The 5gγ level of OB¹²⁺ at R = 0.8 bohr

An electron in ℝ³ has H = −½Δ − 8/r_A − 5/r_B in atomic units, with A and B fixed 0.8 apart. In ξ = (r_A+r_B)/0.8 and η = (r_B−r_A)/0.8, 5gγ has axial angular momentum m = 4, no node in ξ and no node in η. We enclose the 5gγ eigenvalue E.

Bounds are rounded outwards (lower ones down, upper ones up). Gaps and percentages come from the printed numbers, unless stated otherwise.

At R = 0 the level is the 5g state of charge 13, at −169/50. At large R, 5gγ becomes A's n = 5 parabolic state with n₁ = 0, n₂ = 0, at −32/25. The united-atom series −169/50 + (2704/12375)R² estimates −3.240, without proof.

With E = −(25/8)p², 2r_Ar_B(H−E) splits into
X = −∂(ξ²−1)∂ + 16/(ξ²−1) + p²(ξ²−1) − 10.4ξ on ξ > 1 and Y = −∂(1−η²)∂ + 16/(1−η²) + p²(1−η²) − 2.4η on |η| < 1.
Let α be X's lowest eigenvalue, and β Y's lowest. Both grow with p, and they cancel at the p of 5gγ. So any p and λ with α ≥ λ ≥ −β prove E ≥ −(25/8)p², and the reverse inequalities prove the reverse.

For a lower bound take p = 1.025 and λ = −20.8, and put ν = 10.4/2p = 208/41 and x = 2.05(ξ−1). Expand in Laguerre functions, f = x² e^(−x/2) Σ cₖLₖ⁽⁴⁾(x), whose squared norms go as the binomials C(k+4,4). X is the diagonal 4.1(k+5/2) − ν(ν−1) − 10.4, plus D†D with D = x d/dx + x/2 − 167/41, minus 16.4/(x+4.1). D†D is a sum of squares that link neighbouring k. The last term is −4 plus more squares, since f²x/(x+4.1) is the minimum of (f−d)² + xd²/4.1 over a second series d with coefficients dₖ. Dropping the squares that reach k ≥ 3 can only lower X + 20.8. It leaves a diagonal tail ≥ 8.28 and this form, exact in the proof and rounded here:
−4.014c₀² + 0.4305c₁² + 62.79c₂² + (2.073c₀ + 5c₁)² + 5(1.073c₁ + 6c₂)² + 4(c₀ − d₀)² + 20(c₁ − d₁)² + 60(c₂ − d₂)² + 4.878(d₀ − d₁)² + 29.27(d₁ − d₂)².
Gaussian elimination, here and below on the exact form, gives the pivots 8.88 (d₀), 2.48 (c₀), 49.5 (d₁), 5.53 (c₁), 64.6 (d₂), 107 (c₂). Each negative one counts an eigenvalue under λ, and with no negative pivot, α ≥ −20.8.

On series Σ (2l+1)uₗPₗ⁽⁴⁾(η) of associated Legendre functions, Y − 20.8 has the form Σ C(l+4,8)[(2l+1)(l²+l−23.2)uₗ² + 2.4(l+5)(uₗ−uₗ₊₁)² + 1.050625(l+5)(l+6)(uₗ−uₗ₊₂)²/(2l+3)]. Dropping the squares that reach l ≥ 8 leaves a tail ≥ 48.8 and this symmetric 4×4 band matrix:
l | diagonal | to l+1 | to l+2 | pivot
4 | 1.396 | −21.6 | −8.596 | 1.40
5 | 990.8 | −216 | −80.01 | 657
6 | 12411 | −1188 | – | 12172
7 | 82448 | – | – | 82314
With no negative pivot, β ≥ 20.8 and E ≥ −(25/8)(1.025)² ≥ −3.284.

For an upper bound keep every square, but set the coefficients with k ≥ 3 or l ≥ 8 to zero, which can only raise α and β. At p = 1.02, λ = −20.9 and ν = 260/51, X + 20.9 gives
−4.192c₀² − 0.5598c₁² + 59.52c₂² + (2.098c₀ + 5c₁)² + 5(1.098c₁ + 6c₂)² + 15(0.09804c₂)² + 4(c₀ − d₀)² + 20(c₁ − d₁)² + 60(c₂ − d₂)² + 4.902(d₀ − d₁)² + 29.41(d₁ − d₂)² + 102.9d₂²,
which is about −1.7 at (d₀, c₀, d₁, c₁, d₂, c₂) = (11, 27, −1, −7, 0, 1), so α < −20.9. Y − 20.9 gives Σ C(l+4,8)[(2l+1)(l²+l−23.3)uₗ² + 2.4(l+5)(uₗ−uₗ₊₁)² + 1.0404(l+5)(l+6)(uₗ−uₗ₊₂)²/(2l+3)], which is about −12 at (u₄, u₅, u₆, u₇) = (34, 1, 0, 0). So β < 20.9 and E < −3.251.

Keeping N Laguerre and L Legendre terms, and tuning p, gives these bounds on E. The spreads are the distances between the two bounds on α, and on β, at the true p.
N | L | α spread | β spread | lower | upper | gap/(−E) | time
0 | 0 | – | – | −4.36 | none | – | 6 ms
2 | 2 | 0.5 | 1 | −3.43 | −3.23 | 6.1% | 8 ms
3 | 4 | 0.0001 | 5×10⁻⁵ | −3.257861 | −3.257839 | 0.00068% | 7 ms
4 | 6 | 2×10⁻⁶ | 1×10⁻⁹ | −3.25784515 | −3.25784494 | 6.4×10⁻⁶% | 7 ms
The first row, with no squares, solves 10p + 5.2/p − 27.04/p² = −3.2. With long cuts but one whole group of squares omitted, the bound is −3.60 without the differences of the dₖ (11% too low), −3.59 without 2.4(1−η) (10% too low), −3.51 without D†D (7.7% too low) and −3.39 without p²(1−η²) (4.1% too low). The estimate −3.240 was 0.55% too high.

Uncertified, the eigenfunctions of X and Y for 5gγ have ⟨ξ⟩ = 4.748, ⟨ξ²⟩ = 24.64, ⟨η⟩ = 0.045 and ⟨η²⟩ = 0.094. So ⟨1/r_A⟩ = (5/2)(4.748 + 0.045)/(24.64 − 0.094) = 0.488, ⟨1/r_B⟩ = (5/2)(4.748 − 0.045)/(24.64 − 0.094) = 0.479. Their unrounded values give ⟨−½Δ⟩ = 3.04 and, by the virial theorem, dE/dR = 0.27.

Changing B's charge at R = 0.8, cuts that reach a gap of 0.01% before rounding give:
Z_B | p | N | L | E
0 | 0.64 | 3 | 4 | [−1.2801, −1.2799]
1.25 | 0.74 | 3 | 4 | [−1.6948, −1.6947]
2.5 | 0.83 | 3 | 4 | [−2.1634, −2.1633]
3.75 | 0.93 | 3 | 4 | [−2.6848, −2.6846]
5 | 1.0 | 3 | 4 | [−3.2579, −3.2578]
6.25 | 1.1 | 3 | 3 | [−3.8824, −3.8820]
7.5 | 1.2 | 3 | 3 | [−4.5568, −4.5566]
The lowest m = 4 level is concave in Z_B, with slope −⟨1/r_B⟩, so the chords beside 5 prove 0.458 ≤ ⟨1/r_B⟩ ≤ 0.500.